Bounds on Li₂H₂⁶⁺ (60° rhombus, R = 2 bohr) carried over from other molecules

Two electrons move in the continuum around fixed nuclei: H(1), Li(1), H(2) and Li(2) go round a rhombus of side R, whose angle at H(1) is 60°, where R = 2. In atomic units Ĥ = h₁ + h₂ + 1/r₁₂, with h = −∇²/2 − 1/r_H(1) − 3/r_Li(1) − 1/r_H(2) − 3/r_Li(2). Energies omit the nuclear repulsion, 4·3/2 + 9/2 + 1/3.464 ≈ 10.789. The point group is D2h, with H(1) at (1.73, 0, 0), Li(1) at (0, 1.00, 0), H(2) at (−1.73, 0, 0) and Li(2) at (0, −1.00, 0). How well do certified results for other charges and sizes bound the energy E of its lowest singlet and triplet, with no new integral?

Bounds are rounded outwards (lower ones down, upper ones up), with L/κ and its weighted sum rounded down and the cost of missing charge up. Percentages come from the printed numbers.

Let another molecule have the certified lower bound L, and fit on some of these centres when enlarged κ times. Scaling gives κT − ΣZ/r + 1/r₁₂ ≥ L/κ with its charges Z, where T is the kinetic energy. Averaging over equivalent placings shares those charges out. From a library of solved molecules of comparable charge and size, a linear program picks some, with weights w that use no more repulsion than Ĥ has (Σw ≤ 1), and leave a share t = 1 − Σwκ ≥ 0 of T. If charges totalling z are missing once w is rounded down, they and tT are bounded like a hydrogenic atom, which costs z²/t for singlets and 5z²/(8t) for triplets. Then E is at least Σ wL/κ less that cost. Each row names a molecule, its charges and the centres that it is put on, and κ is the first two centres' distance here over that in the molecule (rounded up if irrational).

singlets of diatomics | L | κ | Z at H(1) | Z at Li(1) | L/κ | w
Li₂⁴⁺ (3, 3) on H(1), Li(1) | −10.670 | 2/3 = 2/3 | 1.5 | 1.5 | −16.005 | 0.521
Li₂⁴⁺ (3, 3) on Li(1), Li(2) | −10.670 | 2/3 = 2/3 | 0 | 3 | −16.005 | 0.108
Be₂⁶⁺ (4, 4) on H(1), H(2) | −18.805 | 3.464102/2.5 ≈ 1.38565 | 4 | 0 | −13.572 | 0.054
C₂¹⁰⁺ (6, 6) on Li(1), Li(2) | −44.857 | 2/1.25 = 1.6 | 0 | 6 | −28.036 | 0.315
weighted sum |  | 29944753/30000000 | 0.9975 | 2.9955 | −19.6314 | 0.998

With z = 2·0.0025 + 2·0.0045 and t = 55247/30000000, E ≥ −19.6314 − 0.1065 = −19.7379.

singlets of up to three centres | L | κ | Z at H(1) | Z at Li(1) | L/κ | w
Be₂⁶⁺ (4, 4) on Li(1), Li(2) | −18.805 | 2/2.5 = 0.8 | 0 | 4 | −23.507 | 0.25
Be₃¹⁰⁺ (4, 4, 4) on H(1), Li(1), Li(2) | −29.317 | 2/1.25 = 1.6 | 2 | 4 | −18.324 | 0.5
weighted sum |  | 1 | 1 | 3 | −15.0388 | 0.75

No charge is missing, so E ≥ −15.0388.

singlets of up to four centres | L | κ | Z at H(1) | Z at Li(1) | L/κ | w
C₂¹⁰⁺ (6, 6) on Li(1), Li(2) | −43.354 | 2/1.5 = 4/3 | 0 | 6 | −32.516 | 3/14
He₂H₂⁴⁺ (1, 2, 1, 2) on H(1), Li(1), H(2), Li(2) | −6.875 | 2/2.5 = 0.8 | 1 | 2 | −8.594 | 4/7
He₄⁶⁺ (2, 2, 2, 2) on H(1), Li(1), H(2), Li(2) | −10.002 | 2/2 = 1 | 2 | 2 | −10.002 | 1/7
Be₃¹⁰⁺ (4, 4, 4) on H(1), Li(1), Li(2) | −29.317 | 2/1.25 = 1.6 | 2 | 4 | −18.324 | 1/14
weighted sum |  | 1 | 1 | 3 | −14.6163 | 1

No charge is missing, so E ≥ −14.6163. From above, the library's best singlet trial function for this shape, that of He₂H₂⁴⁺ (1, 2, 1, 2) on H(1), Li(1), H(2), Li(2), with κ = 0.8, has T ≤ 3.647, 1/r₁₂ ≤ 0.472 and Σ1/r ≥ 0.827 at H(1)/H(2) and 2.334 at Li(1)/Li(2), so E ≤ 3.647/0.8² + (0.472 − 2·0.827 − 6·2.334)/0.8 ≤ −13.284.

triplets of diatomics | L | κ | Z at H(1) | Z at Li(1) | L/κ | w
Li₂⁴⁺ (3, 3) on H(1), Li(1) | −10.670 | 2/3 = 2/3 | 1.5 | 1.5 | −16.005 | 0.521
Li₂⁴⁺ (3, 3) on Li(1), Li(2) | −10.670 | 2/3 = 2/3 | 0 | 3 | −16.005 | 0.108
Be₂⁶⁺ (4, 4) on H(1), H(2) | −18.805 | 3.464102/2.5 ≈ 1.38565 | 4 | 0 | −13.572 | 0.054
C₂¹⁰⁺ (6, 6) on Li(1), Li(2) | −44.837 | 2/1.25 = 1.6 | 0 | 6 | −28.024 | 0.315
weighted sum |  | 29944753/30000000 | 0.9975 | 2.9955 | −19.6276 | 0.998

With z = 2·0.0025 + 2·0.0045 and t = 55247/30000000, E ≥ −19.6276 − 0.0666 = −19.6942.

triplets of up to three centres | L | κ | Z at H(1) | Z at Li(1) | L/κ | w
Be₂⁶⁺ (4, 4) on Li(1), Li(2) | −18.805 | 2/2.5 = 0.8 | 0 | 4 | −23.507 | 0.25
Be₃¹⁰⁺ (4, 4, 4) on H(1), Li(1), Li(2) | −28.469 | 2/1.25 = 1.6 | 2 | 4 | −17.794 | 0.5
weighted sum |  | 1 | 1 | 3 | −14.7738 | 0.75

No charge is missing, so E ≥ −14.7738.

triplets of up to four centres | L | κ | Z at H(1) | Z at Li(1) | L/κ | w
C₂¹⁰⁺ (6, 6) on Li(1), Li(2) | −43.352 | 2/1.5 = 4/3 | 0 | 6 | −32.514 | 3/14
He₂H₂⁴⁺ (1, 2, 1, 2) on H(1), Li(1), H(2), Li(2) | −6.812 | 2/2.5 = 0.8 | 1 | 2 | −8.515 | 4/7
He₄⁶⁺ (2, 2, 2, 2) on H(1), Li(1), H(2), Li(2) | −9.590 | 2/2 = 1 | 2 | 2 | −9.590 | 1/7
Be₃¹⁰⁺ (4, 4, 4) on H(1), Li(1), Li(2) | −28.469 | 2/1.25 = 1.6 | 2 | 4 | −17.794 | 1/14
weighted sum |  | 1 | 1 | 3 | −14.4740 | 1

No charge is missing, so E ≥ −14.4740. From above, the library's best triplet trial function for this shape, that of He₂H₂⁴⁺ (1, 2, 1, 2) on H(1), Li(1), H(2), Li(2), with κ = 0.8, has T ≤ 4.043, 1/r₁₂ ≤ 0.417 and Σ1/r ≥ 0.813 at H(1)/H(2) and 2.410 at Li(1)/Li(2), so E ≤ 4.043/0.8² + (0.417 − 2·0.813 − 6·2.410)/0.8 ≤ −13.269.

Solving this system directly shows the losses. In brackets is each bound's distance from the direct upper bound, relative to the ionization energy (the ion's ground energy, from a separate trial function, less this level's upper bound: −7.130 + 13.562 = 6.432 for ¹Ag, −7.130 + 13.523 = 6.393 for ³B₂u):

spin | direct enclosure | direct, without electron repulsion | carried lower bounds | carried upper bound
singlet | [−13.5622901, −13.5622303] | −14.264 (11%) | −19.7379 (96%), −15.0388 (23%), −14.6163 (16%) | −13.284 (4.3%)
triplet | [−13.52321502, −13.52320606] | −14.050 (8.2%) | −19.6942 (97%), −14.7738 (20%), −14.4740 (15%) | −13.269 (4.0%)